Densest packings on the ruby lattice that avoid given separations

The infinite ruby lattice has sites (−1,−1), (2,−1), (1,1), (3,1), (−1,2), (1,3), repeated with periods (5,0) and (0,5), with metric R² = x² + xy + y². Each site has an occupation n = 0 or 1. Pairs fall into symmetry classes, and no two particles may form a pair of an excluded class.

class | R² | example | pairs per site
2 | 4 | (1,1) to (3,1) | 1
3 | 7 | (4,−1) to (1,1) | 1
5 | 12 | (−1,−1) to (1,1) | 1/2
6 | 13 | (1,1) to (4,2) | 2
8 | 25 | (−4,1) to (1,1) | 2

Bound the greatest density θ of this hard-core gas, over all configurations, when the excluded classes are {2, 3}, {2, 3, 5}, {2, 3, 5, 6} or {2, 3, 5, 6, 8}.

An inequality that holds in every state of a small cluster can be averaged over all the cluster's symmetry images. That makes it a linear constraint on θ = ⟨n⟩ in any configuration, periodic or not. Below, a, b, c, … are the values on a cluster's sites, in order, and brackets give the classes of their pairs.

Excluding {2, 3}.
On the pair a (1,1), b (3,1) [excluded], ⟨(1−a)(1−b)⟩ = 1 − 2θ ≥ 0. Hence θ ≤ 1/2.
On the equilateral triangle a (1,1), b (3,1), c (1,3) [all pairs excluded], only one particle fits, so 1 − 3θ ≥ 0. Hence θ ≤ 1/3.
With particles only where x − y ≡ 2 mod 5 (6-site cell), θ = 1/3 is attained.

Excluding {2, 3, 5}. The bound θ ≤ 1/3 still holds.
With the same packing, θ = 1/3 is attained.

Excluding {2, 3, 5, 6}.
On a (4,−3), b (1,−2), c (6,−2), d (2,−1), e (4,−1), f (−2,1), g (1,1), k (3,1), l (6,1), m (−1,2), o (4,2), p (1,3), r (−1,4), s (2,4), t (4,4), u (−2,6), v (1,6), add these lines, whose means follow the arrows:
  2(f + u) + b + v − (g + p) − 2(m + r) − 3(a + d + s + t) − 4(e + k + o) → −24θ
  2(ek + ko) + dg + ps − (bd + sv) − 2(fm + ru) → 0, in a further class 1, with R² = 3
  2(dm + eo + rs) − 2(bf + cl + uv) → 0, in a further class 4, with R² = 9
  2(em + or) + do + es − (bk + kv) − 2(fp + gu) → 0, in a further class 7, with R² = 19
  2(am + rt) + ao + et − (cp + gl) − 2(bp + gv) → 0, in a further class 8, with R² = 25
  bc + lv − 2fu → 0, in a further class 8′, with R² = 25
Over 724 allowed states the least sum is −6, so 1 − 4θ ≥ 0. Hence θ ≤ 1/4.
With particles only at (−1,−3), (2,−1), (1,1), (6,3), (4,4), (−2,6), with periods (10,0), (0,10) (24-site cell), θ = 1/4 is attained.

Excluding {2, 3, 5, 6, 8}. The bound θ ≤ 1/4 still holds.
With the same packing, θ = 1/4 is attained.

excluded classes | sites in the largest cluster that the bound uses | upper bound | packing's density | gap relative to that density
{2, 3} | 3 | 1/3 | 1/3 | 0
{2, 3, 5} | 3 | 1/3 | 1/3 | 0
{2, 3, 5, 6} | 17 | 1/4 | 1/4 | 0
{2, 3, 5, 6, 8} | 17 | 1/4 | 1/4 | 0